From density inequalities to an energy bound: Mo¹²⁺

Mo¹²⁺ (zinc-like molybdenum) has 30 electrons and a fixed nucleus, with H = Σᵢ(−½∇ᵢ² − 42/rᵢ) + W (continuum, nonrelativistic, atomic units), where W sums 1/rᵢⱼ over 435 pairs. A state with density ρ has kinetic energy T ≥ K∫ρ^(5/3) with K = 2.235 (Lieb–Thirring, with Frank, Hundertmark, Jex and Nam's constant), and ⟨W⟩ ≥ D(ρ) − C∫ρ^(4/3) with C = 1.68 (Lieb–Oxford), where D is the Hartree energy. Use them to bound Mo¹²⁺'s lowest energy E.

Bounds are rounded outwards (lower ones down, upper ones up). Gaps and percentages come from the printed numbers.

The Hartree–Fock determinant [Ar] 3d¹⁰ 4s² ¹S gives E ≤ −3929. It has T = 3929 against K∫ρ^(5/3) = 2887, and a repulsion 113 below its Hartree energy against the allowance C∫ρ^(4/3) = 242 (ρ spherically averaged). So Lieb–Thirring gives away 1042, or 27% of T, and Lieb–Oxford 129.

Without W, Lieb–Thirring gives E ≥ −1.471 × 42² × 30^(1/3) ≥ −8063, where the exact shells give −42²(2/2 + 8/8 + 18/18 + 2/32) ≥ −5403. To keep W, use D(ρ) ≥ ∫Vρ − D(σ), which drops D(ρ − σ) ≥ 0. Here σ is a sum of Gaussians of charges q and radii a, with the potential V = Σq erf(r/a)/r. Then E ≥ 30μ − D(σ) + ∫min[Kρ^(5/3) − Cρ^(4/3) − (42/r − V + μ)ρ], minimized over ρ at each point. With (q, a) = (0.48, 0.0079), (2.9, 0.038), (9.1, 0.12), (17.4, 0.33) and μ = −15, E ≥ −6323. That is still 920 below the bare shells.

Instead, apply Lieb–Thirring only to a share ε of T, just to tame the concave term, and keep the rest exact. As f(ρ) = εKρ^(5/3) − Cρ^(4/3) ≥ −C²ρ/(4εK), that costs about εT + 30C²/(4εK) = 3929ε + 9.47/ε, which suggests ε ≈ 0.049. The full bound is best at ε = 0.047, which leaves 30 electrons in h = −0.4765∇² − 42/r + V − C²/(0.188K), a shift of about 6.72. Then (q, a) = (1.3, 0.021), (6.5, 0.094), (17.6, 0.32), (4.6, 0.68) gives D(σ) ≤ 1357.18 (the unrounded sum of self-energies near 32.1, 179, 386, 12.4 and cross terms near 99.0, 80.5, 9.92, 387, 49.1, 122) and, per electron, the lower bounds 1s² −747.71, 2s² −115.00, 2p⁶ −106.67, 3s² −31.08, 3p⁶ −27.98, 3d¹⁰ −22.36, 4s² −16.04, so E ≥ −2851.16 − 1357.18 ≥ −4209.

A better line under f is a tangent to its convex envelope g, taken at the local value of σ: f(ρ) ≥ g(σ) + g′(σ)(ρ − σ). For ε = 0.066, g = f above ρ = (C/(2εK))³ = 185, where the determinant has about 7.9 electrons. Now h = −0.467∇² − 42/r + V + g′(σ), with (q, a) = (0.2, 0.011), (1.3, 0.026), (6.4, 0.096), (18.1, 0.32), (4, 0.71). The tables give its terms at a few radii (adding V's parts as rounded), and then its filled levels beside the unscreened ones.

r | σ | V | g′(σ)
0.02 | 9680 | 10 + 47 + 74 + 64 + 6 = 201 | 63.9
0.05 | 1420 | 4 + 26 + 69 + 63 + 6 = 168 | 5.88
0.1 | 531 | 2 + 13 + 55 + 62 + 6 = 138 | −2.02
0.2 | 85.9 | 1 + 7 + 32 + 56 + 6 = 102 | −4.78
0.5 | 9.86 | 0.4 + 2.6 + 12.8 + 35.2 + 5.4 = 56.4 | −4.78
1 | 0.282 | 0.2 + 1.3 + 6.4 + 18.1 + 3.8 = 29.8 | −4.78
2 | under 0.001 | 0.1 + 0.7 + 3.2 + 9.1 + 2.0 = 15.1 | −4.78

subshell | electrons | −42²/(1.868n²) | determinant's orbital energy | level ≥
1s | 2 | −944 | −730 | −712.32
2s | 2 | −236 | −112 | −111.08
2p | 6 | −236 | −104 | −104.09
3s | 2 | −105 | −27.3 | −28.97
3p | 6 | −105 | −24.0 | −26.13
3d | 10 | −105 | −18.0 | −20.80
4s | 2 | −59.0 | −9.99 | −14.16

With D(σ) ≤ 1376.20 (the unrounded sum of self-energies near 1.45, 25.9, 170, 408, 8.99 and cross terms near 10.4, 14.9, 12.8, 1.27, 94.4, 82.7, 8.26, 391, 40.3, 105) and ∫[σg′(σ) − g(σ)] ≤ 65.76, E ≥ −2722.38 − 1376.20 − 65.76 ≥ −4165. Other shares, with σ refitted, give:

ε | constant shift: E ≥ | tangent: E ≥ | gain
0.02 | −4370 | −4369 | 1
0.03 | −4253 | −4244 | 9
0.1 | −4338 | −4183 | 155
0.3 | −5487 | −4420 | 1067

Evaluating each step in the determinant splits the gap (uncertified):

step | constant, ε = 0.047 | tangent, ε = 0.066
Lieb–Oxford | 129.0 | 129.0
Lieb–Thirring on εT | 49.0 | 68.8
replacing f by a line | 95.4 | 33.0
D(ρ − σ) | 0.3 | 0.6
the rest (orbital relaxation, mesh and rounding) | 6.3 | 4.6

The pointwise, constant and tangent bounds miss the determinant by 61%, 7.1% and 6.0% of its energy. In the last, Lieb–Oxford causes 55% of the gap. The bound −4165 closes 84% of the bare shells' gap. Onsager's smearing, which needs no share of T, gives the best bound, E ≥ −4034. The pointwise, constant and tangent bounds took 0.5, 1 and 6 seconds, but the constant one started from the σ of Onsager's bound, which took 4.